Certifying the spin gap of a seven-site cluster with 10 bonds in the Hubbard model

The seven sites have one orbital each, and the 10 bonds are 1–2–…–7, 1–4, 1–5, 2–5 and 3–5. The Hamiltonian is H = −t Σ hᵢⱼ + Σ εᵢnᵢ + U Σ nᵢ↑nᵢ↓, where hᵢⱼ = Σσ (c†ᵢσ cⱼσ + h.c.) hops along a bond. Here t = 1 and U = 3, so energies are in units of t. The site energy εᵢ is 2 on site 7, and 0 elsewhere.

For eight electrons in this finite lattice model, E(S) is the lowest energy with total spin S. Which spin lies lowest, and by how much?

Bounds are rounded outwards (lower ones down, upper ones up). Gaps and percentages come from the rounded numbers.

The one-electron levels are −3.3287, −0.6530, 0 (twice), 1.4589, 2 and 2.5229, so eight free electrons close a shell below a gap of 1.4589.

S | multiplets | free electrons | E(S) ≤ (numerical eigenvector)
0 | 490 | −7.96 | −1.088
1 | 588 | −6.50 | −0.727
2 | 140 | −4.50 | 0.122
3 | 7 | −1.33 | 1.672

The trial states suggest Δ = E(1) − E(0) ≈ 0.361, but a positive lower bound on Δ needs a lower bound on E(1) above −1.088. We minimize ⟨H⟩ over moments for which ⟨A†B⟩ is a positive semidefinite matrix, and verify the dual solution in interval arithmetic. The sector enters as ⟨A†Z⟩ = 0 for Z = Σnᵢ − 8 and the total Sᶻ − S and S⁺, which annihilate a multiplet's top state. Moments are averaged over the eight permutations of the sites that preserve H. Rung 0 draws A and B from 1, cᵢσ, nᵢ, nᵢ↑nᵢ↓, cᵢ↑cᵢ↓ and the spins Sᵢ, and each later rung adds a family, all together with adjoints, spin-rotated images and i ↔ j.

rung | added | moments | seconds | E(0) ≥ | E(1) ≥ | Δ ≥ | Δ ≤
0 | – | 62 and 110 | 0.07 | −3.448 | −3.117 | −2.029 | 2.721
1 | nᵢ↓cᵢ↑ on the 7 sites | 84 and 154 | 0.09 | −1.695 | −1.283 | −0.195 | 0.968
2 | Sᶻᵢcⱼ↑ + S⁻ᵢcⱼ↓ on the 10 bonds | 155 and 308 | 0.2 | −1.249 | −1.008 | 0.080 | 0.522
3 | Sᶻᵢcₖ↑ + S⁻ᵢcₖ↓ on the 7 pairs i, k two bonds apart | 228 and 486 | 0.4 | −1.142 | −0.880 | 0.208 | 0.415
4 | nᵢcⱼ↑ on the 10 bonds | 337 and 720 | 0.9 | −1.124 | −0.853 | 0.235 | 0.397
5 | c†ᵢσ cⱼσ′ and cᵢσ cⱼσ′ on the 10 bonds | 379 and 826 | 1.2 | −1.123 | −0.840 | 0.248 | 0.396
6 | c†ⱼ↓cᵢ↑cᵢ↓ on the 10 bonds | 500 and 1080 | 2.1 | −1.105 | −0.814 | 0.274 | 0.378

Rung 2 is the first to prove Δ > 0, and the last bracket is 29% as wide as the expected gap. For the other spins, rung 1 without the condition on S⁺ gives E(S) ≥ −0.232 for all S ≥ 2. So the ground state is a singlet, and these bounds put every other spin at least 0.274 higher. Here the sectors are small enough for verified Cholesky factorizations of H − E. With the numerical eigenvectors they give −1.0889 ≤ E(0) ≤ −1.0888 and −0.7272 ≤ E(1) ≤ −0.7271, so 0.3616 ≤ Δ ≤ 0.3618. The differences of each rung's two lower bounds, 0.412, 0.241, 0.262, 0.271, 0.283 and 0.291 from rung 1 on, are only estimates. At rung 6, a rotation-invariant mixture with only ⟨S²⟩ ≥ 2 has 500 moments and gives E(1) ≥ −0.987, a loss of 0.173. Keeping Sᶻ = 1 but dropping the condition on S⁺ gives −0.815, a loss of 0.001.

Some uncertified moments at rung 6, beside the symmetry-averaged trial states', are:

moment | S = 0, optimum | S = 0, trial | S = 1, optimum | S = 1, trial
⟨Sᶻ₁⟩ | 0.000 | 0.000 | 0.157 | 0.154
⟨Sᶻ₅⟩ | 0.000 | 0.000 | 0.218 | 0.245
⟨Sᶻ₆⟩ | 0.000 | 0.000 | −0.075 | −0.084
⟨Sᶻ₇⟩ | 0.000 | 0.000 | 0.230 | 0.222
⟨h₁₂⟩ | 0.595 | 0.590 | 0.723 | 0.740
⟨h₁₅⟩ | 0.807 | 0.819 | 0.493 | 0.476
⟨h₅₆⟩ | 0.814 | 0.799 | 0.971 | 0.930
⟨h₆₇⟩ | 1.525 | 1.540 | 1.310 | 1.357
electrons per orbital at −0.6530 | 1.800 | 1.797 | 1.848 | 1.836
electrons per orbital at 0.0000 | 1.856 | 1.872 | 1.440 | 1.447
electrons per orbital at 1.4589 | 0.206 | 0.180 | 0.841 | 0.883
electrons per orbital at 2.0000 | 0.163 | 0.164 | 0.222 | 0.197

For other values of U the first rungs give these lower bounds on Δ.

U | E(0) ≤ | E(1) ≤ | difference | rung 1 | rung 2 | rung 3 | rung 4 | rung 5 | rung 6
−8 | −34.447 | −28.599 | 5.848 | 4.981 | 5.262 | 5.398 | 5.547 | 5.588 | 5.691
−2 | −13.667 | −11.530 | 2.137 | 1.797 | 1.897 | 1.966 | 2.023 | 2.066 | 2.104
1 | −5.422 | −4.334 | 1.088 | 0.969 | 1.005 | 1.040 | 1.053 | 1.070 | 1.075
2 | −3.116 | −2.417 | 0.699 | 0.391 | 0.506 | 0.594 | 0.615 | 0.633 | 0.650
4 | 0.637 | 0.779 | 0.142 | −0.620 | −0.201 | −0.052 | −0.018 | −0.007 | 0.024
8 | 5.899 | 5.801 | −0.098 | −1.236 | −0.528 | −0.382 | −0.329 | −0.322 | −0.288
16 | 14.569 | 14.416 | −0.153 | −1.477 | −0.617 | −0.493 | −0.445 | −0.440 | −0.403